Bound states of a waveguide link with two leads

· · · A B · ·
· · · C D · ·
· · E F G · ·
· H I J · · ↑
· K L M N O P
Q R S · T · ↓

The lettered columns are 4, 4, 3, 4, 4, 4 and 5 wide, and the rows, from the top, 4, 3, 3, 5, 4 and 3 high. Each arrow continues its row or column to infinity. With hard walls, bound the eigenvalues λₙ of −∇² below the continuum.

Bounds are rounded outwards (lower ones down, upper ones up). Gaps and binding energies come from the printed numbers.

The leads are 5 wide, so the continuum's edge is π²/25 = 0.3947842. Hersch's method gives each shared border its own number p, and adds p∫ψ² over that border to the energy on one side and −p∫ψ² on the other, which changes nothing in total. Each piece then separates into intervals with these Robin coefficients at their ends (∞ at walls), and λ₁ is at least the lowest piece's level. The table gives each interval's two coefficients and its ground state, with rounded constants and coordinates measured within the piece, and adds up the exact levels, each rounded down.

piece | x ends: ground state | y ends: ground state | level ≥
A | (∞, 0): sin(πx/8) | (−0.27, ∞): sinh(0.123(4−y)) | 0.154 − 0.016 = 0.138
B | (0, ∞): cos(πx/8) | (−0.27, ∞): sinh(0.123(4−y)) | 0.154 − 0.016 = 0.138
C | (∞, 0.14): sin(0.466x) | (−0.28, 0.27): cosh(0.282(3−y) + 1.9) | 0.216 − 0.080 = 0.136
D | (−0.14, ∞): sin(0.275(4−x)) | (−0.02, 0.27): cos(0.249y + 0.080) | 0.075 + 0.061 = 0.136
E | (∞, −0.13): sin(0.425x) | (−0.37, ∞): sinh(0.194(3−y)) | 0.180 − 0.038 = 0.142
F | (0.13, 0.42): cos(0.324x − 0.38) | (−0.09, 0.28): sin(0.179(3−y) + 0.57) | 0.104 + 0.031 = 0.135
G | (−0.42, ∞): sinh(0.382(4−x)) | (∞, 0.02): sin(0.536y) | −0.147 + 0.287 = 0.140
H | (∞, −0.21): sin(0.170x) | (0.04, ∞): sin(0.338(5−y)) | 0.029 + 0.114 = 0.143
I | (0.21, 0.06): cos(0.283x − 0.64) | (0.05, 0.37): sin(0.240(5−y) + 0.58) | 0.079 + 0.057 = 0.136
J | (−0.06, ∞): sin(0.350(4−x)) | (0, 0.09): cos(0.125y) | 0.122 + 0.015 = 0.137
K | (∞, −0.09): sin(0.325x) | (0.25, −0.04): cos(0.181y − 0.94) | 0.105 + 0.032 = 0.137
L | (0.09, 0.19): cos(0.292x − 0.30) | (0.5, −0.05): sin(0.231y + 0.43) | 0.085 + 0.053 = 0.138
M | (−0.19, 0.48): sinh(0.116(4−x) + 0.25) | (∞, 0): sin(πy/8) | −0.014 + 0.154 = 0.140
N | (−0.48, 0.69): sinh(0.476(4−x) + 0.85) | (0.71, ∞): sin(0.608(4−y)) | −0.227 + 0.370 = 0.143
O | (−0.69, 0.27): cosh(0.692(4−x) + 0.41) | (∞, ∞): sin(πy/4) | −0.480 + 0.616 = 0.136
P | (−0.27, ∞): sinh(0.212(5−x)) | (0.51, 0.51): cos(0.433y − 0.87) | −0.046 + 0.187 = 0.141
Q | (∞, −0.98): sinh(0.979x) | (∞, ∞): sin(πy/3) | −0.959 + 1.096 = 0.137
R | (0.98, −0.08): sin(0.253x + 0.25) | (∞, −0.25): sin(0.282y) | 0.063 + 0.079 = 0.142
S | (0.08, ∞): sin(0.570(3−x)) | (∞, −0.5): sinh(0.429y) | 0.324 − 0.185 = 0.139
T | (∞, ∞): sin(πx/4) | (∞, −0.71): sinh(0.687y) | 0.616 − 0.473 = 0.143

The leads at P, with p = −0.51, have π²/25 − 0.51² ≥ 0.134. So λ₁ ≥ 0.134.

Cutting off a lead 1.5 widths down with a Robin wall of coefficient κ leaves a tail that costs at least its threshold minus κ². So λₙ is at least the smaller of that and the cut region's n-th level, which finite elements bound by Lehmann–Goerisch. The same functions, with tails that decay at the rate κ, give upper bounds. Binding is the edge minus the upper bound.

n | κ | lower | upper | binding/edge | gap/binding
1 | 0.4924 | 0.152200 | 0.152202 | 61.4% | 0.00082%
2 | 0.4014 | 0.233618 | 0.233621 | 40.8% | 0.0019%
3 | 0.2797 | 0.316474 | 0.316482 | 19.8% | 0.010%
4 | 0.1927 | 0.357609 | 0.357624 | 9.41% | 0.040%

Neumann cuts at the arrows' tails leave level 5 at or above 0.4137, so exactly four levels lie below the edge. The maps give the trial probabilities in percent (uncertified), with the sign of ψ, or ± where both signs matter.

n = 1, with under 1% in the leads:
 ·  ·  · <1 <1  ·  ·
 ·  ·  ·  1 <1  ·  ·
 ·  ·  1  3 <1  ·  ·
 · 10 28 17  ·  ·  ·
 · 11 19  8 <1 <1 <1
<1  1  1  · <1  ·  ·

n = 2, with under 1% in the leads:
  ·   ·   · +11 +10   ·   ·
  ·   ·   · +24 +21   ·   ·
  ·   ·  +1 +16  +7   ·   ·
  ·  −1  ±1  +2   ·   ·   ·
  ·  −2  −3  −1  <1  <1  <1
 <1  <1  <1   ·  <1   ·   ·

n = 3, with under 1% in the leads:
  ·   ·   ·  −4  −4   ·   ·
  ·   ·   ·  −3  −4   ·   ·
  ·   ·  +3  +6  <1   ·   ·
  ·  ±2 +12 +20   ·   ·   ·
  · −19 −12  ±1  <1  <1  <1
 <1  −6  −4   ·  <1   ·   ·

n = 4, with 45% in the leads:
  ·   ·   ·  <1  <1   ·   ·
  ·   ·   ·  <1  <1   ·   ·
  ·   ·  <1  <1  <1   ·   ·
  ·  <1  <1  <1   ·   ·   ·
  ·  <1  <1  <1  <1  +5 +50
 <1  <1  <1   ·  <1   ·   ·